Is there a gap in a qubit chain with the moves 010 ↔ 100 and 011 ↔ 101?

Each site of an infinite chain has the states |0⟩, |1⟩, and H = Σhᵢ, where hᵢ acts on 3 consecutive sites as 3P₁ + P₂ + P₃, with orthogonal projectors on
P₁: |010⟩ − 2|100⟩
P₂: 3|011⟩ + 2|101⟩
P₃: the span of |001⟩, |111⟩
Bound Δ, the infimum of the positive spectrum over all finite defects and domain walls between zero-energy states.

All bounds are rounded outwards (lower ones down, upper ones up). The percentage width comes from the printed bounds, as does the percentage after “at least”, which is rounded down.

The moves conserve the count N(1). Up to period 3, the repeating pattern on which no term acts is 0.

Upper bounds. H maps a finite defect in such patterns only to other shapes and positions of it, and any positive level among these is at least Δ (z is the Bloch phase per step, tried at ±1). A search of hundreds of defects for low levels gave this example:
- …000 1 000… only hops, in steps of 1. On it 5H = 20 − 6z − 6z⁻¹. At z = 1 this is 8/5.

On 4 sites, h₁+h₂ splits the strings on which it acts into connected classes:
0001 (and 1 more with this spectrum): 1
0010 0100 1000: [[8,−6,0], [−6,15,−6], [0,−6,12]]/5, characteristic polynomial 25x³ − 175x² + 324x − 144, eigenvalues 0.654, 2.05, 4.29
0011 0101 1001: [[110,30,0], [30,59,−78], [0,−78,221]]/65, characteristic polynomial 65x³ − 390x² + 567x − 134, eigenvalues 0.292, 1.81, 3.90
0110 1010 1100: [[45,30,0], [30,59,−78], [0,−78,156]]/65, characteristic polynomial x(65x² − 260x + 183), eigenvalues 0, 0.912, 3.09
0111 1011 1101: [[22,6,0], [6,13,6], [0,6,4]]/13, characteristic polynomial (x − 1)(169x² − 338x + 16), eigenvalues (13 − 3√17)/13, 1, (13 + 3√17)/13
1111: 2

On 5 sites, h₁+h₂+h₃ has these lowest classes:
00001: 1
00010 00100 01000 10000: [[8,−6,0,0], [−6,20,−6,0], [0,−6,15,−6], [0,0,−6,12]]/5, characteristic polynomial 25x⁴ − 275x³ + 988x² − 1332x + 576, eigenvalues 0.860, 1.50, 3.40, 5.23
00110 01010 01100 10010 10100 11000: [[110,30,0,0,0,0], [30,98,−78,−78,0,0], [0,−78,201,0,30,0], [0,−78,0,260,−78,0], [0,0,30,−78,215,−78], [0,0,0,0,−78,156]]/65, eigenvalues 0.390, 1.33, 1.80, 3.01, …
00111 01011 01101 10011 10101 11001: [[175,30,0,0,0,0], [30,104,30,−78,0,0], [0,30,65,0,30,0], [0,−78,0,266,30,0], [0,0,30,30,79,−78], [0,0,0,0,−78,221]]/65, eigenvalues 0.321, 0.718, 1.58, 2.79, …
01110 10110 11010 11100: [[110,30,0,0], [30,65,30,0], [0,30,59,−78], [0,0,−78,221]]/65, characteristic polynomial (x − 1)(845x³ − 5070x² + 7191x − 1022), eigenvalues 0.160, 1, 1.95, 3.89
01111 10111 11011 11101: [[35,6,0,0], [6,26,6,0], [0,6,13,6], [0,0,6,17]]/13, characteristic polynomial (x − 2)(169x³ − 845x² + 1163x − 415), eigenvalues 0.557, 1.49, 2, 2.95

A short certificate, checked exactly, is M = 0.2{h₁,h₂} + 0.29{h₂,h₃} + 0.31{h₃,h₄} + 0.2{h₄,h₅} + 0.63{h₁,h₃} + 0.05{h₂,h₄} + 0.32{h₃,h₅} + 0.5{h₁,h₄} + 0.5{h₂,h₅} + {h₁,h₅} + ΣᵢΣ_P aᵢ(P) g(P) Pᵢ ≥ 0, where h = Σg(P) P:
projector | g | a₁, a₂, a₃, a₄, a₅ | g − Σa
P₁ | 3 | 0.48, 0.4, 0.75, 0.28, 0.19 | 0.9
P₂ | 1 | −0.3, −0.09, 0.3, 0.3, −0.11 | 0.9
P₃ | 1 | −0.35, 0.03, 0.44, −0.03, 0.01 | 0.9
The anticommutators have total weight 1 at each distance up to 4, as in H², and farther terms commute and have products ≥ 0. So the translates of M add up to at most H² − 0.9H, and Δ ≥ 0.9.

Lower bounds. Let εₘ be the least nonzero level of m consecutive terms with open ends. Terms more than 2 apart commute, so their products are ≥ 0, and ‖h‖ ≤ 3. Squaring the block and adding its translates, as Knabe did, then gives Δ ≥ (mεₘ − 2² × 3)/(m − 2), which no length below makes positive. More flexibly, a semidefinite program makes Σᵢⱼhᵢhⱼ/(m − |i − j|) − γΣhᵢ/m + Y⊗1 − 1⊗Y ≥ 0 on the block, where Y acts on the excited states of m − 1 terms, within each class of strings that they connect. Over all translates Y cancels and only distant products are missing, so H² ≥ γH and Δ ≥ γ.
m | largest matrix | εₘ ≥ | in the class of | unknowns in Y | γ | seconds
3 | 6 | 0.1596 | 01110 | 24 | fails (≈ −0.12) | 0.03
4 | 10 | 0.4250 | 001110 | 85 | 0.785 | 0.07
5 | 20 | 0.5212 | 0011110 | 283 | 1.47 | 0.1
6 | 35 | 0.7338 | 00111110 | 987 | 1.59999 | 0.4
7 | 70 | 0.9043 | 000111110 | – | not run | 0.02
8 | 126 | 0.9996 | 0000000010 | – | not run | 0.05
9 | 252 | 0.9999 | 00000000010 | – | not run | 0.2

What mattered at m = 6. Each version of that inequality is limited by a worst block state (uncertified), whose products at distance 0, 1, … add up to about the best γ, in units of its energy. With Y = 0 it has 6, 9, 33, 28, 22, 2% of its energy on successive terms, whereas Y forces equal shares.
version | % of its energy in the leading parts of h | products by distance | γ
Y = 0 | P₂: 53, P₁: 25, P₃: 22 | 1.500, 0.032, −1.337, 0.329, 0.191, 0.005 | 0.719
no products beyond distance 2 | P₂: 60, P₃: 24, P₁: 16 | 1.314, 0.072, −0.958 | 0.428
full | P₃: 62, P₁: 38 | 1.750, −1.650, 1.500, ≈0, ≈0, ≈0 | 1.59999

So 1.59999 ≤ Δ ≤ 8/5, a width of under 0.001% of the upper bound. The level ε₉ ≤ 1.0000, with ≈0, <1, <1, <1, 1, 5, 19, 75, ≈0% of its energy on successive terms, lies at least 37% below Δ: the ends put it inside the bulk gap.